Conditions for an energy difference from 2-RDM bounds: 10 electrons in 8 orbitals of cyclopentadienone with its O–C2 bond stretched to 2.30 Å

Cyclopentadienone (C₅H₄O, SMILES O=C1C=CC=C1, with its heavy atoms numbered from the left), with its O–C2 bond stretched from 1.20 to 2.30 Å. It lies in the yz plane. Bond lengths in Å: C5–C6 1.33. We keep 10 electrons in 8 atom-centred combinations of RHF/6-31G orbitals, and freeze the other 32. They are 1 = s(O), 2 = p(O→C2), 3 = sp(C2→O), 4 = px(C5), 5 = px(C6), 6 = py(O), 7 = px(O), 8 = px(C2).

H = Σ h_pq E_pq + ½ Σ (pq|rs)(E_pq E_rs − δ_qr E_ps), where E_pq = a_p†a_q + b_p†b_q, and a and b annihilate up and down electrons. Our bounds are for this finite model, defined by these rounded integrals, with h_pq = h_qp, (pq|rs) = (qp|rs) = (rs|pq) and all others zero. Repulsion integrals under 2 were replaced by their mean field. All energies are in millihartree.
h11 = −5560, h22 = −4957, h33 = −3206, h44 = −1754, h55 = −2142, h66 = −4884, h77 = −4887, h88 = −2673, h12 = −157, h13 = −57, h16 = −5, h23 = 16, h36 = −2, h45 = −150, h47 = 1, h48 = 28, h57 = 2, h58 = −99, h78 = 8
(11|11) = 795, (11|22) = 765, (11|33) = 278, (11|44) = 114, (11|55) = 150, (11|66) = 761, (11|77) = 762, (11|88) = 219, (22|22) = 800, (22|33) = 301, (22|44) = 119, (22|55) = 157, (22|66) = 713, (22|77) = 714, (22|88) = 234, (33|33) = 687, (33|44) = 188, (33|55) = 271, (33|66) = 276, (33|77) = 275, (33|88) = 559, (44|44) = 623, (44|55) = 331, (44|66) = 115, (44|77) = 115, (44|88) = 214, (55|55) = 613, (55|66) = 151, (55|77) = 150, (55|88) = 302, (66|66) = 786, (66|77) = 708, (66|88) = 218, (77|77) = 788, (77|88) = 219, (88|88) = 615
(12|12) = 154, (13|13) = 2, (16|16) = 155, (17|17) = 155, (23|23) = 5, (26|26) = 40, (27|27) = 40, (38|38) = 73, (45|45) = 6, (58|58) = 3, (67|67) = 39
(11|12) = −8, (11|13) = 4, (11|23) = −25, (11|78) = −6, (22|12) = 20, (22|13) = 4, (22|23) = −25, (22|78) = −5, (33|12) = 48, (33|13) = −12, (33|23) = 2, (33|45) = −3, (33|48) = −2, (33|58) = −7, (44|12) = 9, (44|13) = −3, (44|45) = −13, (44|48) = −4, (44|58) = −2, (55|12) = 14, (55|13) = −5, (55|16) = 5, (55|36) = 2, (55|45) = −12, (55|58) = −3, (66|12) = 8, (66|13) = 3, (66|23) = −22, (66|78) = −5, (77|12) = 7, (77|13) = 3, (77|23) = −22, (77|78) = −6, (88|12) = 31, (88|13) = −12, (88|23) = −3, (88|45) = −3, (88|58) = −4, (88|78) = −4
(12|13) = −9, (12|23) = 7, (12|78) = 2, (16|26) = 7, (17|18) = −2, (17|27) = 7, (17|28) = 2, (17|38) = 7, (18|38) = −3, (26|36) = −2, (27|37) = −2, (27|38) = 3, (28|38) = 2, (35|38) = −4, (37|38) = 2

Let Δ be the energy of the lowest doublet with 9 electrons less that of the lowest singlet with 10, which is an ionization energy within these orbitals. The difference of two lower bounds only estimates Δ. A rigorous window takes each lower bound against the other state's upper bound, so its width is the sum of the two gaps. Which conditions narrow it? The variational 2-RDM (two-electron reduced density matrix) lower bound, or bootstrap, is a semidefinite program. Its unknowns are the one- and two-body moments (expectation values), and it minimizes ⟨H⟩ under conditions that the true state meets. The moments that it finds, the minimizer, need not be those of any state. They can be taken real, and averaged over spin rotations and the changes of orbitals' signs that leave H unchanged. For an open shell, averaging over rotations makes the program smaller but the bound weaker. We start with the sum rules ⟨N⟩ = 10, ⟨E_pq N⟩ = 10⟨E_pq⟩ and ⟨S²⟩ = 0 for the singlet, or ⟨N⟩ = 9, ⟨E_pq N⟩ = 9⟨E_pq⟩ and ⟨S²⟩ = ¾ for the doublet, and with ⟨O†O⟩ ≥ 0 for every O that removes two electrons (the P condition), adds two (Q) or moves one (G). At each step we try further conditions, going on to larger ones, up to a limit, if none gains much. We shortlist them by their results, and from that list keep for both states the cheapest that narrows the window at least two thirds as much as the best. Where a cost differs between the states we give the larger.

For orbital 1, say, α1 = a1†a1, β1 = b1†b1, α1′ = 1 − α1, n1 = E11, m1 = 2 − n1, q1 = n1 − 1, S1 is its spin, and z1, s1 and d1 project on zero, single and double occupation. Numbers are computed in floating point unless they are called proved. Proved bounds are rounded outwards. Unproved energies and gains can be off by 1 in their last digit, as we round them so that they add up. Working uses the printed numbers, an expectation value given without working uses the unrounded moments, and a 0 may be a small number rounded.

The upper bounds come from trial states. Their main configurations are given as the number of electrons in each orbital, with their weights rounded down.
With 10 electrons, the lowest singlet eigenvector is at −23940.395, with 21111211 44.4%, 21102211 9.9%, 21120211 8.8%, 20211220 8.0%, 22011211 4.6%, 21111220 4.5%.
With 9 electrons, the lowest doublet eigenvector is at −23621.904, with 21111120 33.7%, 21102120 16.1%, 21110121 15.7%, 21101121 15.7%, 20211120 4.1%, 21120120 3.3%.
They put Δ at 318.491.

Step 1. P, Q and G leave gaps of 22.608 and 28.707. So the difference of the two lower bounds has an error of −6.099, and the window on Δ has width 51.315.

We look at the singlet. We show a few of the moments, rounded, in units of 10⁻³. We mostly pick ones that differ a lot from the trial state's, or that a test below depends on.
moment | meaning | trial state | minimizer
q7 | excess electrons in px(O) | 199 | 346
q8 | excess electrons in px(C2) | −201 | −321
s7 | px(O) singly occupied | 788 | 634
q5q8 | excess electrons in px(C6) times excess electrons in px(C2) | −59 | −100
S7·S8 | spin correlation of px(O) and px(C2) | −445 | −326
E85 | an electron from px(C6) to px(C2) | 312 | 362
E83² | a pair from sp(C2→O) to px(C2) | −38 | −75
Against the trial state, the minimizer changes the terms of H that move no electrons by −24.72. Among the others, it saves most on moving an electron from px(C6) to px(C2) (−10.54).

To find the numbered tests, we scan thousands of simple inequalities at the minimizer, and pick a few that it breaks, favouring short ones with a large estimated gain. For contrast, we sometimes add one that it meets.

(1) X = −q4 − q5 − q8, or 3 less the electrons in px(C5), px(C6) and px(C2), takes integer values, so X² ≥ X.
⟨X⟩ = ⟨−q4 − q5 − q8⟩ = −(−59) − 15 − (−321) = 365
⟨X²⟩ = ⟨3 − s4 − s5 − s8 + 2 q4q5 + 2 q4q8 + 2 q5q8⟩ = 3000 − 714 − 675 − 636 + 2(−259) + 2(17) + 2(−100) = 291
⟨½X(X − 1)⟩ = ½(291) − ½(365) = −37, which is impossible. The trial state gives 5.1.

We look at the doublet.
moment | meaning | trial state | minimizer
m7 | holes in px(O) | 14 | 449
s6 | py(O) singly occupied | 1000 | 787
q6m7 | excess electrons in py(O) times holes in px(O) | 0 | 279
E83² | a pair from sp(C2→O) to px(C2) | −12 | −71
E32m2 | an electron from p(O→C2) to sp(C2→O), times holes in p(O→C2) | 356 | 243
Against the trial state, the minimizer changes the terms of H that move no electrons by −36.51. Among the others, it saves most on moving a pair from sp(C2→O) to px(C2) (−4.30), then an electron from px(O) to px(C2) (−3.76), then an electron from px(C5) to px(C2) (−2.30).

Erdahl's T1 condition is ⟨O†O + OO†⟩ ≥ 0 for any sum O of products of three annihilators. The three-body terms cancel.
(2) This tests the amplitude for moving an electron from p(O→C2) to sp(C2→O) with the T1 operators u = a2b2a3 and v = a2a3b3, writing (u,v) for ⟨u†v + vu†⟩.
(u,u) = ⟨α2β2α3 + α2′β2′α3′⟩ = ⟨1 − α2 − β2 − α3 + α2β2 + α2α3 + β2α3⟩ = 1000 − 534 − 534 − 549 + 112 + 84 + 430 = 9
(v,v) = ⟨α2α3β3 + α2′α3′β3′⟩ = ⟨1 − α2 − α3 − β3 + α2α3 + α2β3 + α3β3⟩ = 1000 − 534 − 549 − 549 + 84 + 430 + 138 = 20
(u,v) = ⟨b3†b2 − b3†b2α2 − b3†b2α3⟩ = 290 − 169 − 180 = −59
For O = u + v, (O,O) = 9 + 20 + 2(−59) = −89, which is impossible. The trial state gives 7.8.

(3) X = m7 − q6, or 3 less the electrons in py(O) and px(O), takes integer values, so X² ≥ X.
⟨X⟩ = ⟨m7 − q6⟩ = 449 − 210 = 239
⟨X²⟩ = ⟨1 + m7 − s6 + 2 z7 − 2 q6m7⟩ = 1000 + 449 − 787 + 2(2) − 2(279) = 108
⟨½X(X − 1)⟩ = ½(108) − ½(239) = −65.5, which is impossible. The trial state gives 0.7.

T2 is like T1, but for products of a creator followed by two annihilators. T2′ extends T2 by letting each of its two squares add its own single annihilators, on any of the same orbitals, to O. Braces limit O to some orbitals. Three sets in braces give the orbitals for each of O's three factors. Doublet or quartet limits O to that spin. We can ask that a few orbitals have a positive reduced density matrix, with only the electron numbers and spins that the other orbitals can complete. Its higher moments are new unknowns, shared with any other condition on those orbitals.
A condition's cost is its number of Lagrange multipliers: one for an equation or inequality, and r(r + 1)/2 for each spin block with r rows, which makes 6304 for P, Q and G. Its gain is the rise in the bound when we add it and solve again.
To search for good orbitals for a type of condition, we estimate the gains of many choices for one state, solve with up to three of the most promising, and list the best for that state. Other candidates may just take the orbitals of a numbered test. In all we solve with 20 conditions, and list 13. From a long list like this one we also drop some at random, but never the best of all for that state.
condition | cost | singlet's gain | doublet's gain | error | width
(3) alone | 1 | 0.000 | 2.262 | −3.837 | 49.053
(2) with any coefficients | 3 | 0.000 | 0.766 | −5.333 | 50.549
density matrix of {6,7} | 15 | 0.000 | 2.262 | −3.837 | 49.053
(2) for every choice of orbitals | 28 | 0.000 | 0.766 | −5.333 | 50.549
(1) for every choice of orbitals | 56 | 2.516 | 0.102 | −8.513 | 48.697
density matrix of {4,5,8} | 105 | 5.836 | 2.900 | −9.035 | 42.579
T2 on {2,3,6} | 423 | 0.002 | 1.106 | −4.995 | 50.207
quartet T2 on {2,3,4,5,6} | 1275 | 0.000 | 1.212 | −4.887 | 50.103
T1 on {2,3,4}{2,3,5}{3,4,5,7,8} | 1312 | 5.504 | 10.336 | −1.267 | 35.475
T2′ on {2,3,4,5,7,8}†{2,3}{3,8} | 1656 | 3.897 | 2.658 | −7.338 | 44.760
T2 on {2,3,4,5,7,8}†{2,3,8}{2,3,8} | 1656 | 2.923 | 3.407 | −5.615 | 44.985
T1 on {2,3,4,5,6,8} | 2695 | 8.743 | 10.606 | −4.236 | 31.966
T2′ on {2,3,4,5,7,8}†{2,3}{2,3,7,8} | 4035 | 5.390 | 4.469 | −7.020 | 41.456
We keep T1 on {2,3,4}{2,3,5}{3,4,5,7,8}, and the gaps become 17.104 and 18.371.

Step 2. The doublet has the larger gap.
moment | meaning | trial state | minimizer
m7 | holes in px(O) | 14 | 376
q2 | excess electrons in p(O→C2) | −30 | 31
s6 | py(O) singly occupied | 1000 | 778
E87 | an electron from px(O) to px(C2) | 120 | 186
E32q6 | an electron from p(O→C2) to sp(C2→O), times excess electrons in py(O) | 0 | 198

The negative eigenvalues of the whole T1 matrix, over spin orbitals, add up to −470 in those units, with most weight on products of the orbitals 236 (13%), 578 (6%), 278 (6%) and 478 (5%). Those of T2 add up to −2210, led by 2†23 (5%), 2†26 (4%), 3†23 (3%) and 6†23 (2%).

(4) X = q2 + q3, the electrons in p(O→C2) and sp(C2→O) less 2, takes integer values, so X² ≥ X.
⟨X⟩ = ⟨q2 + q3⟩ = 31 + 60 = 91
⟨X²⟩ = ⟨2 − s2 − s3 + 2 q2q3⟩ = 2000 − 802 − 833 + 2(−148) = 69
⟨½X(X − 1)⟩ = ½(69) − ½(91) = −11, which is impossible. The trial state gives 3.3. Mixing in 11/14.3 ≈ 77% of the trial state would repair it, so alone it can close at most that much of the gap.

(5) This tests the amplitude for moving an electron from p(O→C2) to sp(C2→O) with the T1 operators u = a2a3b6, v = b2a3a6 and w = a3b3a6.
(u,u) = ⟨α2α3β6 + α2′α3′β6′⟩ = ⟨1 − α2 − α3 − β6 + α2α3 + α2β6 + α3β6⟩ = 27
(v,v) = ⟨β2α3α6 + β2′α3′α6′⟩ = ⟨1 − β2 − α3 − α6 + β2α3 + β2α6 + α3α6⟩ = 279
(w,w) = ⟨α3β3α6 + α3′β3′α6′⟩ = ⟨1 − α3 − β3 − α6 + α3β3 + α3α6 + β3α6⟩ = 70
(u,v) = ⟨−a2†b6†b2a6⟩ = 109
(u,w) = ⟨a6†b3†b6a2⟩ = 7
(v,w) = ⟨b3†b2 − b3†b2α3 − b3†b2α6⟩ = −81
For O = 2u − v − w, (O,O) = 4(27) + 279 + 70 − 4(109) − 4(7) + 2(−81) = −169, which is impossible. The trial state gives 88.

We solve with 12 conditions, and list 8.
condition | cost | singlet's gain | doublet's gain | error | width
(4) alone | 1 | 0.906 | 0.176 | −1.997 | 34.393
density matrix of {2,3} | 15 | 0.906 | 0.176 | −1.997 | 34.393
T1 on {2,3,6} | 37 | 0.015 | 0.671 | −0.611 | 34.789
T2 on {2,3,6} | 423 | 0.055 | 0.640 | −0.682 | 34.780
quartet T1 on {1,2,3,4,5,7,8} | 630 | 0.207 | 0.113 | −1.361 | 35.155
quartet T2 on {2,3,7}†{2,4,5,7,8}{3,4,5,7,8} | 1035 | 2.031 | 0.201 | −3.097 | 33.243
T2′ on {2,3,6,7,8}†{2,3,6}{2,3,6,7} | 4120 | 3.222 | 4.845 | +0.356 | 27.408
T2 on {2,3,4,6,7,8}†{2,3,6}{2,3,8} | 4236 | 0.770 | 1.349 | −0.688 | 33.356
We keep T2′ on {2,3,6,7,8}†{2,3,6}{2,3,6,7}, and the gaps become 13.882 and 13.526.

Step 3. The singlet has the larger gap.
moment | meaning | trial state | minimizer
q7 | excess electrons in px(O) | 199 | 266
q8 | excess electrons in px(C2) | −201 | −272
S3·S7 | spin correlation of sp(C2→O) and px(O) | −246 | −200
E84 | an electron from px(C5) to px(C2) | 26 | 59
E85 | an electron from px(C6) to px(C2) | 312 | 344

(6) X = q2 + q3 + q7 − m6, the electrons in p(O→C2), sp(C2→O), py(O) and px(O) less 5, takes integer values, so X² ≥ X.
⟨X⟩ = ⟨q2 + q3 + q7 − m6⟩ = −47 + 120 + 266 − 25 = 314
⟨X²⟩ = ⟨3 + m6 − s2 − s3 + 2 z6 − s7 + 2 q2q3 − 2 q2m6 + 2 q2q7 − 2 q3m6 + 2 q3q7 − 2 m6q7⟩ = 3000 + 25 − 735 − 744 + 2(3) − 721 + 2(−226) − 2(9) + 2(−158) − 2(13) + 2(148) − 2(25) = 265
⟨½X(X − 1)⟩ = ½(265) − ½(314) = −24.5, which is impossible. The trial state gives 7.5.

(7) This tests the amplitude for moving an electron from px(C6) to px(C2) with the T1 operators u = a4a5b8, v = a4b4a5 and w = a4a8b8.
(u,u) = ⟨α4α5β8 + α4′α5′β8′⟩ = ⟨1 − α4 − α5 − β8 + α4α5 + α4β8 + α5β8⟩ = 24
(v,v) = ⟨α4β4α5 + α4′β4′α5′⟩ = ⟨1 − α4 − β4 − α5 + α4β4 + α4α5 + β4α5⟩ = 14
(w,w) = ⟨α4α8β8 + α4′α8′β8′⟩ = ⟨1 − α4 − α8 − β8 + α4α8 + α4β8 + α8β8⟩ = 163
(u,v) = ⟨b8†b4 − b8†b4α4 − b8†b4α5⟩ = −13
(u,w) = ⟨−a8†a5 + a8†a5α4 + a8†a5β8⟩ = −61
(v,w) = ⟨−a8†b8†b4a5⟩ = −10
For O = 3u + 2v + w, (O,O) = 9(24) + 4(14) + 163 + 12(−13) + 6(−61) + 4(−10) = −127, which is impossible. The trial state gives 52.

We solve with 11 conditions, and list 7.
condition | cost | singlet's gain | doublet's gain | error | width
T1 on {4,5,8} | 37 | 3.834 | 0.821 | −2.657 | 22.753
quartet T1 on {1,2,3,4,5,7,8} | 630 | 0.231 | 0.208 | +0.333 | 26.969
density matrix of {2,3,6,7} | 944 | 4.675 | 3.224 | −1.095 | 19.509
T2 on {4,5,7,8}†{4,8}{4,5,7,8} | 1386 | 1.159 | 0.394 | −0.409 | 25.855
T2 on {4,5,7,8} | 2380 | 1.383 | 0.493 | −0.534 | 25.532
T1 on {2,3,4,5,7,8} | 2695 | 5.485 | 2.324 | −2.805 | 19.599
T2′ on {3,4,5,7,8}†{3,4,8}{3,4,5,8} | 4120 | 2.148 | 1.479 | −0.313 | 23.781
We keep the density matrix of {2,3,6,7}, and the gaps become 9.207 and 10.302. The window is narrower, but the two errors cancel less well than before.

Step 4. The doublet has the larger gap. The unit is now 10⁻⁴.
moment | meaning | trial state | minimizer
m7 | holes in px(O) | 137 | 2285
s6 | py(O) singly occupied | 10000 | 8478
q4n8 | excess electrons in px(C5) times electrons in px(C2) | −1901 | −2070
q5n8 | excess electrons in px(C6) times electrons in px(C2) | −1873 | −1960
E87 | an electron from px(O) to px(C2) | 1204 | 1893

(8) X = m1 + q4 + q5 + n8 takes integer values, so X² ≥ X.
⟨X⟩ = ⟨m1 + q4 + q5 + n8⟩ = 100 + (−3315) + (−478) + 4266 = 573
⟨X²⟩ = ⟨2 + m1 + n8 + 2 z1 − s4 − s5 + 2 d8 + 2 m1q4 + 2 m1q5 + 2 m1n8 + 2 q4q5 + 2 q4n8 + 2 q5n8⟩ = 20000 + 100 + 4266 + 2(28) − 5901 − 5929 + 2(138) + 2(−34) + 2(−14) + 2(38) + 2(−2168) + 2(−2070) + 2(−1960) = 452
⟨½X(X − 1)⟩ = ½(452) − ½(573) = −60.5, which is impossible. The trial state gives 16.9. So alone it can close at most 60.5/77.4 ≈ 78% of the gap.

(9) W = S1·S2 − 3 S1·S6 vanishes unless s(O) has an unpaired electron. If only orbital 2 has one too, W ≥ −¾, and if only 6 has, W ≥ −¾. If both have, W is −½ in the quartet and ½ ± ½√13 in the doublets. So, rounding down, W ≥ −(11/8) s1.
⟨(11/8) s1 + S1·S2 − 3 S1·S6⟩ = (11/8)(45) + (−16) − 3(9) ≈ 18.9, so it holds. The trial state gives 40.

We solve with 14 conditions, and list 10.
condition | cost | singlet's gain | doublet's gain | error | width
(8) alone | 1 | 0.000 | 0.138 | −0.957 | 19.371
density matrix of {3,4,5,8} | 944 | 3.420 | 1.368 | −3.147 | 14.721
density matrix of {1,4,5,8} | 944 | 2.369 | 0.571 | −2.893 | 16.569
quartet T2 on {4,5,8}†{2,4,5,7,8}{3,4,5,7,8} | 1035 | 0.414 | 0.670 | −0.839 | 18.425
quartet T1 | 1596 | 0.169 | 0.134 | −1.130 | 19.206
T2 on {4,5,8}†{2,3,7}{2,3,4,5,8} | 3747 | 0.104 | 0.670 | −0.529 | 18.735
T2′ on {4,5,8}†{2,3,4}{3,5,7,8} | 3882 | 0.084 | 0.664 | −0.515 | 18.761
quartet T2 on {2,3,4,5,7,8} | 4095 | 1.609 | 1.365 | −1.339 | 16.535
T1 on {1,2,3,4,5,7,8} | 6958 | 3.845 | 1.753 | −3.187 | 13.911
T2′ on {2,3,4,5,7,8}†{3,5,8}{2,3,4,8} | 10263 | 3.218 | 2.958 | −1.355 | 13.333
We keep the density matrix of {3,4,5,8}, and the gaps become 5.787 and 8.934. The window is narrower, but the two errors cancel less well than before.

In one more step we find no promising test that differs much from the earlier ones. We solve with 7 conditions, but the one that we would keep narrows the window by only 10%. We stop without it.

For comparison, P, Q and G would leave 9.248 and 14.633 with all of T1 at a cost of 15792, or 5.390 and 7.374 with all of T2′ at a cost of 164856.

For the member of the multiplet with Sz = S, which S₊ annihilates, instead of the average over rotations, P, Q and G alone would cost 18200 and leave an energy gap of 18.937 for the doublet.

For the conditions that we kept, the Lagrange multipliers write H as a constant plus terms with nonnegative expectation values (a sum-of-squares certificate, too long to print). Rounding them and the trial states, checking in exact arithmetic and rounding the result outwards proves −23946.183 ≤ E(singlet) ≤ −23940.395 and −23630.839 ≤ E(doublet) ≤ −23621.903.
So 309.556 ≤ Δ ≤ 324.280.